The second gap of the optical superlattice cos 2x − 2.5 cos 4x + 2 cos 8x

An atom on the infinite line has H = −d²/dx² + V with V = cos 2x − 2.5 cos 4x + 2 cos 8x, of period π, in recoil units. Bound the gap between bands 2 and 3.

Bounds are rounded outwards (lower ones down, upper ones up). Percentages, and bounds on the gap for this V, come from the printed numbers.

V is even, so by Floquet theory gap n lies between the levels aₙ and bₙ that grow out of cos nx and sin nx. Here they are a₂ and b₂, of period π. Subdividing the period proves V ≥ v = −3.21, against −5.5 from the amplitudes alone.

a₂ is the second level among 1, cos 2x, cos 4x, …, where
V × 1 = cos 2x − 2.5 cos 4x + 2 cos 8x
V cos 2x = 0.5 − 1.25 cos 2x + 0.5 cos 4x − 0.25 cos 6x + cos 10x
V cos 4x = −1.25 + 0.5 cos 2x + cos 4x + 0.5 cos 6x − 1.25 cos 8x + cos 12x
Twice the mean of f(H − E)g, for f and g up to cos 4x, is the matrix

  [−2E, 1, −2.5]
  [1, 2.75 − E, 0.5]
  [−2.5, 0.5, 17 − E]

At E = 2.921 its pivots in Gaussian elimination (exact in sign) are −5.84, 0.000174 and −14.7. As two are negative, min–max gives a₂ < 2.921. On the omitted waves H − E ≥ q² + v − E, where q ≥ 6 is the wave number. So the Schur complement is at least the matrix minus Σ uuᵀ/(q² + v − E), with u each wave's column of couplings. For the lower bound take E = 2.906:

omitted | u | denominator
cos 6x | (0, −0.25, 0.5) | 36 − 3.21 − 2.906 = 29.884
cos 8x | (2, 0, −1.25) | 64 − 3.21 − 2.906 = 57.884
cos 10x | (0, 1, 0) | 100 − 3.21 − 2.906 = 93.884
cos 12x | (0, 0, 1) | 144 − 3.21 − 2.906 = 137.884

The entries that change are
(1, 1): −5.812 − 4/57.884 ≈ −5.881104
(1, 3): −2.5 + 2.5/57.884 ≈ −2.456810
(2, 2): −0.156 − 0.0625/29.884 − 1/93.884 ≈ −0.168743
(2, 3): 0.5 + 0.125/29.884 ≈ 0.504183
(3, 3): 14.094 − 0.25/29.884 − 1.5625/57.884 − 1/137.884 ≈ 14.051388

The pivots become −5.88, 0.00129 and 9.30. As only one is negative, a₂ ≥ 2.906.

b₂ is the lowest level among sin 2x, sin 4x, sin 6x, …, where
V sin 2x = 1.25 sin 2x + 0.5 sin 4x − 2.25 sin 6x + sin 10x
V sin 4x = 0.5 sin 2x − sin 4x + 0.5 sin 6x − 1.25 sin 8x + sin 12x
V sin 6x = −2.25 sin 2x + 0.5 sin 4x + 0.5 sin 8x − 1.25 sin 10x + sin 14x
Up to sin 6x the matrix is

  [5.25 − E, 0.5, −2.25]
  [0.5, 15 − E, 0.5]
  [−2.25, 0.5, 36 − E]

At E = 5.058 its pivots are 0.192, 8.64 and −0.106. As one is negative, b₂ < 5.058. For the lower bound take E = 5.048:

omitted | u | denominator
sin 8x | (0, −1.25, 0.5) | 64 − 3.21 − 5.048 = 55.742
sin 10x | (1, 0, −1.25) | 100 − 3.21 − 5.048 = 91.742
sin 12x | (0, 1, 0) | 144 − 3.21 − 5.048 = 135.742
sin 14x | (0, 0, 1) | 196 − 3.21 − 5.048 = 187.742

The entries that change are
(1, 1): 0.202 − 1/91.742 ≈ 0.1910999
(1, 3): −2.25 + 1.25/91.742 ≈ −2.2363748
(2, 2): 9.952 − 1.5625/55.742 − 1/135.742 ≈ 9.9166022
(2, 3): 0.5 + 0.625/55.742 ≈ 0.5112124
(3, 3): 30.952 − 0.25/55.742 − 1.5625/91.742 − 1/187.742 ≈ 30.9251571

The pivots become 0.191, 8.61 and 0.0510. As none is negative, b₂ ≥ 5.048.

So 2.127 ≤ b₂ − a₂ ≤ 2.152. With other numbers of waves in each sector:

waves | a₂ | b₂ | uncertainty/gap | time
2 | [2.906, 2.922] | [5.02, 5.23] | 11% | 12 ms
3 | [2.906, 2.921] | [5.0482, 5.0575] | 1.1% | 4 ms
4 | [2.907, 2.920] | [5.0483, 5.0573] | 1.0% | 2 ms
5 | [2.9072, 2.9171] | [5.048587, 5.048651] | 0.47% | 8 ms
6 | [2.9075805, 2.9075831] | [5.048588, 5.048627] | 0.0019% | 2 ms
7 | [2.9075805, 2.9075830] | [5.04858882, 5.04858911] | 0.00013% | 7 ms

The gap therefore lies in [2.14100582, 2.14100861]. Against b₂ ≈ 5.048589, the upper bound from three waves, 5.057433, is 0.008844 too high and the lower one, 5.048271, is 0.000318 too low. Using the smallest denominator throughout would leave it 0.006178 too low. Aronszajn's projection of V − v on the same waves leaves it 0.000277 too low.

Perturbatively, a₂ − b₂ is about twice the amplitude for scattering from wave number −2 to 2. Keeping only forward steps:
−2 → 0 → 2: 0.5×0.5/4 ≈ 0.0625
−2 → 2: −1.25
Twice their sum is about −2.38, which is 1.11 times the true value.

Changing one amplitude:

amplitude of cos 8x | a₂ − b₂
−2 | [−2.46, −2.45]
0 | [−2.30, −2.29]
1 | [−2.22, −2.21]
2 | [−2.15, −2.14]
4 | [−1.99, −1.98]
6 | [−1.83, −1.82]